Matching powers in a factorization for a sech-type well in two-dimensional hyperbolic space

(a) A particle in two-dimensional hyperbolic space of curvature −1 has H = −∇² + V with V = −(63/4) sech²r + 36 sech⁴r − 30 sech⁶r + (45/4) sech⁸r − (9/4) sech¹⁰r (ħ²/2m = 1), where r is the distance from a fixed point. E₀ is its lowest energy. Choose the factorization so as to cancel as much of V as possible. Does it give E₀ exactly?
(b) As in (a), with V = −21 sech²r + (81/2) sech⁴r − (63/2) sech⁶r + (45/4) sech⁸r − (9/4) sech¹⁰r.
(c) As in (a), with V = −33 sech²r + (99/2) sech⁴r − (69/2) sech⁶r + (45/4) sech⁸r − (9/4) sech¹⁰r.

Bounds are rounded outwards (lower ones down, upper ones up). Percentages come from the rounded numbers as printed.

(a) The ground state has no node, so work among radial states. Here ∇²ψ = ψ″ + ψ′ coth r, with weight sinh r. Put y = sech²r ∈ (0, 1], so that y′ = −2y tanh r, tanh²r = 1 − y and V = −63y/4 + 36y² − 30y³ + 45y⁴/4 − 9y⁵/4.

For real W(r), integrating ‖ψ′ + Wψ‖² by parts gives H = A†A + U, with A = d/dr + W and U = V + div W − W², where div W = W′ + W coth r. As A†A ≥ 0, E₀ ≥ inf U, and a number lies under U if the difference can be written with no negative term. Take W = (k + by + ay²) tanh r, and cancel the coefficients in U of
  y⁵: a² − 9/4 = 0, take a = 3/2
  y⁴: −a² + 2ab + 45/4 = 3b + 9 = 0, so b = −3
  y³: −2ab + 2ak + b² + 5a − 30 = 3k − 9/2 = 0, so k = 3/2

With W = (3/2 − 3y + 3y²/2) tanh r,
  div W = 3/2 + 9y/2 − 27y²/2 + 15y³/2 and W² = 9/4 − 45y/4 + 45y²/2 − 45y³/2 + 45y⁴/4 − 9y⁵/4
  U = −3/4
is constant. A annihilates χ = exp(−∫W), and W → 3/2 as r → ∞, so χ is normalizable. So E₀ = −3/4 exactly.

For comparison: take ψ = (1 − y/2)φ with φ = (sech r)^(13/10), so that ψ′/φ = (33y/20 − 13/10) tanh r. Averaging over the normalized φ², ⟨yⁿ⁺¹⟩/⟨yⁿ⟩ = (5n + 4)/(5n + 9), so ⟨y⟩ = 4/9, ⟨y²⟩ = 2/7, ⟨y³⟩ = 4/19, ⟨y⁴⟩ = 1/6, ⟨y⁵⟩ = 4/29, ⟨y⁶⟩ = 2/17 and ⟨y⁷⟩ = 4/39. Then
  norm = ⟨1 − y + y²/4⟩ = 1 − 4/9 + 1/14 = 79/126
  kinetic = ⟨169/100 − 299y/50 + 561y²/80 − 1089y³/400⟩ = 169/100 − 598/225 + 561/280 − 1089/1900 = 22151/47880
  potential = ⟨−63y/4 + 207y²/4 − 1119y³/16 + 201y⁴/4 − 21y⁵ + 81y⁶/16 − 9y⁷/16⟩ = −7 + 207/14 − 1119/76 + 67/8 − 84/29 + 81/136 − 3/52 = −785591/852397
and E₀ ≤ (22151/47880 − 785591/852397)/(79/126) < −0.732. That is too high by 1.8% of the binding energy (1.00 below the continuum at 1/4).

(b) Put y = sech²r ∈ (0, 1], so that y′ = −2y tanh r, tanh²r = 1 − y and V = −21y + 81y²/2 − 63y³/2 + 45y⁴/4 − 9y⁵/4.

Take W = (k + by + ay²) tanh r, and cancel the coefficients in U of
  y⁵: a² − 9/4 = 0, take a = 3/2
  y⁴: −a² + 2ab + 45/4 = 3b + 9 = 0, so b = −3
  y³: −2ab + 2ak + b² + 5a − 63/2 = 3k − 6 = 0, so k = 2

With W = (2 − 3y + 3y²/2) tanh r,
  div W = 2 + 5y − 27y²/2 + 15y³/2 and W² = 4 − 16y + 27y² − 24y³ + 45y⁴/4 − 9y⁵/4
  U = −2
is constant. A annihilates χ = exp(−∫W), and W → 2 as r → ∞, so χ is normalizable. So E₀ = −2 exactly.

For comparison: take ψ = (1 − 7y/12)φ with φ = (sech r)^(7/4), so that ψ′/φ = (35y/16 − 7/4) tanh r. Averaging over the normalized φ², ⟨yⁿ⁺¹⟩/⟨yⁿ⟩ = (4n + 5)/(4n + 9), so ⟨y⟩ = 5/9, ⟨y²⟩ = 5/13, ⟨y³⟩ = 5/17, ⟨y⁴⟩ = 5/21, ⟨y⁵⟩ = 1/5, ⟨y⁶⟩ = 5/29 and ⟨y⁷⟩ = 5/33. Then
  norm = ⟨1 − 7y/6 + 49y²/144⟩ = 1 − 35/54 + 245/1872 = 2711/5616
  kinetic = ⟨49/16 − 343y/32 + 3185y²/256 − 1225y³/256⟩ = 49/16 − 1715/288 + 1225/256 − 6125/4352 = 4753/9792
  potential = ⟨−21y + 65y² − 4123y³/48 + 1977y⁴/32 − 835y⁵/32 + 413y⁶/64 − 49y⁷/64⟩ = −35/3 + 25 − 20615/816 + 3295/224 − 167/32 + 2065/1856 − 245/2112 = −164273/113883
and E₀ ≤ (4753/9792 − 164273/113883)/(2711/5616) < −1.9826. That is too high by 1.0% of the zero-point energy (1.70).

(c) Put y = sech²r ∈ (0, 1], so that y′ = −2y tanh r, tanh²r = 1 − y and V = −33y + 99y²/2 − 69y³/2 + 45y⁴/4 − 9y⁵/4.

Take W = (k + by + ay²) tanh r, and cancel the coefficients in U of
  y⁵: a² − 9/4 = 0, take a = 3/2
  y⁴: −a² + 2ab + 45/4 = 3b + 9 = 0, so b = −3
  y³: −2ab + 2ak + b² + 5a − 69/2 = 3k − 9 = 0, so k = 3

With W = (3 − 3y + 3y²/2) tanh r,
  div W = 3 + 6y − 27y²/2 + 15y³/2 and W² = 9 − 27y + 36y² − 27y³ + 45y⁴/4 − 9y⁵/4
  U = −6
is constant. A annihilates χ = exp(−∫W), and W → 3 as r → ∞, so χ is normalizable. So E₀ = −6 exactly.

For comparison: the state ψ = (sech r)^a has ⟨yⁿ⁺¹⟩/⟨yⁿ⟩ = (2a + 2n − 1)/(2a + 2n + 1), and kinetic energy 2a²/(2a + 1). So ⟨H⟩ = 2a²/(2a + 1) − 33(2a − 1)/(2a + 1) + 99(2a − 1)/(2(2a + 3)) − 69(2a − 1)/(2(2a + 5)) + 45(2a − 1)/(4(2a + 7)) − 9(2a − 1)/(4(2a + 9)), which has a minimum near a = 2.10, and a = 2 gives E₀ ≤ 8/5 − 99/5 + 297/14 − 23/2 + 135/44 − 27/52 < −5.936. That is too high by 2.1% of the zero-point energy (3.00).